Ground-state bootstrap of coupled anharmonic modes

On the whole of ℝ², with ħ = 1, H = ½(p_x² + p_y²) + V and
  V = x² + x⁴ + 2y² + 0.5y⁴ + 0.5x³y + 0.5xy³.
Bound the ground energy E₀ on both sides.

Bounds, including derived ones, are rounded outwards (lower ones down, upper ones up). Widths, growth factors and percentages come from the printed numbers, and keep two significant digits.

The ground state is invariant under (x, y) → (−x, −y). The partial derivatives of V are
  V_x = 4x³ + 1.5x²y + 0.5y³ + 2x
  V_y = 0.5x³ + 1.5xy² + 2y³ + 4y
Stationarity, ⟨[H, O]⟩ = 0, gives
  O = xp_x: ⟨p_x²⟩ = 4⟨x⁴⟩ + 1.5⟨x³y⟩ + 0.5⟨xy³⟩ + 2⟨x²⟩
  O = yp_y: ⟨p_y²⟩ = 0.5⟨x³y⟩ + 1.5⟨xy³⟩ + 2⟨y⁴⟩ + 4⟨y²⟩
  O = xp_y − yp_x: 0.5⟨x⁴⟩ − 4⟨x³y⟩ + 2⟨xy³⟩ − 0.5⟨y⁴⟩ + 2⟨xy⟩ = 0
So E₀ = ⟨ε⟩, with ε = 3x⁴ + 1.5x³y + 1.5xy³ + 1.5y⁴ + 2x² + 4y².

Every state has ⟨O†O⟩ ≥ 0, and the ground state also has ⟨O†[H, O]⟩ ≥ 0, as O cannot lower its energy. For O = ∂_x + W, with a polynomial W, these are ⟨P⟩ ≥ 0 and ⟨N⟩ ≥ 0, where
  P = xV_x + W² − W_x, N = ½V_xx − 2WV_x + 0.5|∇W|², and likewise in the other variables.

From below:
  O = ∂_x + 1.7x + 0.1y: P₁ = 4x⁴ + 1.5x³y + 0.5xy³ + 4.89x² + 0.34xy + 0.01y² − 1.7
  O = ∂_y + 0.1x + 2.1y: P₂ = 0.5x³y + 1.5xy³ + 2y⁴ + 0.01x² + 0.42xy + 8.41y² − 2.1
  ε − 0.5P₁ − 0.5P₂ = x⁴ + 0.5x³y + 0.5xy³ + 0.5y⁴ − 0.45x² − 0.38xy − 0.21y² + 1.9
This equals 1.785 + vᵀGv, where the positive pivots of G's Gaussian elimination show that it is a sum of squares:
  v = (y², xy, x², 1), G = [0.5, 0.25, −0.2, −0.105; 0.25, 0.4, 0.25, −0.19; −0.2, 0.25, 1, −0.225; −0.105, −0.19, −0.225, 0.115], pivots ≈ 0.50, 0.28, 0.47, 0.0064
Hence E₀ ≥ 1.785.

From above:
  O = ∂_x + 2.5x + 0.1y: N₃ = −20x⁴ − 8.3x³y − 0.3x²y² − 2.5xy³ − 0.1y⁴ − 4x² + 1.1xy + 4.13
  O = ∂_y + 0.1x + 2.4y: N₄ = −0.1x⁴ − 2.4x³y − 0.3x²y² − 7.6xy³ − 9.6y⁴ + 0.7xy − 16.2y² + 4.885
  −ε − 0.24N₃ − 0.24N₄ = 1.824x⁴ + 1.068x³y + 0.144x²y² + 0.924xy³ + 0.828y⁴ − 1.04x² − 0.432xy − 0.112y² − 2.1636
This equals −2.34 + vᵀGv:
  v = (y², xy, x², 1), G = [0.828, 0.462, −0.2, −0.056; 0.462, 0.544, 0.534, −0.216; −0.2, 0.534, 1.824, −0.52; −0.056, −0.216, −0.52, 0.1764], pivots ≈ 0.83, 0.29, 0.32, 0.011
Hence E₀ ≤ 2.34.

Give weight 1 to x and y and weight 2 to each momentum. Both conditions, for all O up to a total weight, and stationarity, for products of two such O, form a semidefinite program in the moments. Its least and greatest ⟨H⟩ bound E₀, and its duals are checked exactly. The width between the bounds is relative to the zero-point energy, E₀ − min V ≈ 2.00.

constraints | free moments | lower | upper | width | seconds
⟨V⟩ with position moments only | 8 | −0.0001 | none | — | 0.01
weight 2, without ⟨O†[H, O]⟩ ≥ 0 | 7 | 1.81 | none | — | 0.01
weight 2 (8 operators) | 7 | 1.81 | 2.30 | 0.25 | 0.03
weight 3 (16 operators) | 15 | 1.99947 | 2.012 | 0.0063 | 0.05
weight 4 (30 operators) | 24 | 2.0002323 | 2.000331 | 4.9×10⁻⁵ | 0.1
weight 5 (50 operators) | 39 | 2.00023476 | 2.00023483 | 3.5×10⁻⁸ | 0.4

Trial states give E₀ ≤ 2.0057 (Hartree product) and E₀ ≤ 2.00023477 (44 oscillator states a variable). The bootstrap's upper bound passes the first at weight 4.

With constraints left out at weight 4, each bound's distance from the opposite end of the best interval, [2.00023476, 2.00023477], grows by the factor in brackets:

restriction | lower | upper
no product of two momenta | 2.000214 (×8.4) | 2.00034 (×1.1)
no O above weight 2 mixes variables | 1.99939 (×340) | 2.0034 (×33)
⟨O†[H, O]⟩ ≥ 0 only to weight 3, stationarity kept | 1.99947 (×310) | 2.012 (×120)
⟨O†O⟩ only to weight 3 | 1.99953 (×290) | 2.0025 (×24)
no O of weight 4 acts on y | 2.00011 (×51) | 2.0033 (×32)

The same constraints bound other means. The further columns are uncertified.

mean of | certified at weight 4 | a loose optimum at weight 2, without ⟨O†[H, O]⟩ ≥ 0 | Hartree product state
x² | [0.23584, 0.23601] | 0.29 | 0.23
y² | [0.22039, 0.22041] | 0.24 | 0.22
xy | [−0.01517, −0.01515] | −0.0094 | 0 within 10⁻⁴
x⁴ | [0.15607, 0.15621] | 0.091 | 0.15
p_x² | [1.07390, 1.07412] | 0.87 | 1.08

The covariance of x and y is in [−0.01517, −0.01515], so they are anticorrelated. A Gaussian with variances 0.23 and 0.22 gives E₀ ≤ 2.0130, above the best upper bound by 0.64% of the zero-point energy. The harmonic approximation min V + ½Σω, with min V ≈ 0 and ω ≈ 1.41, 2, gives 1.705, which is provably too low.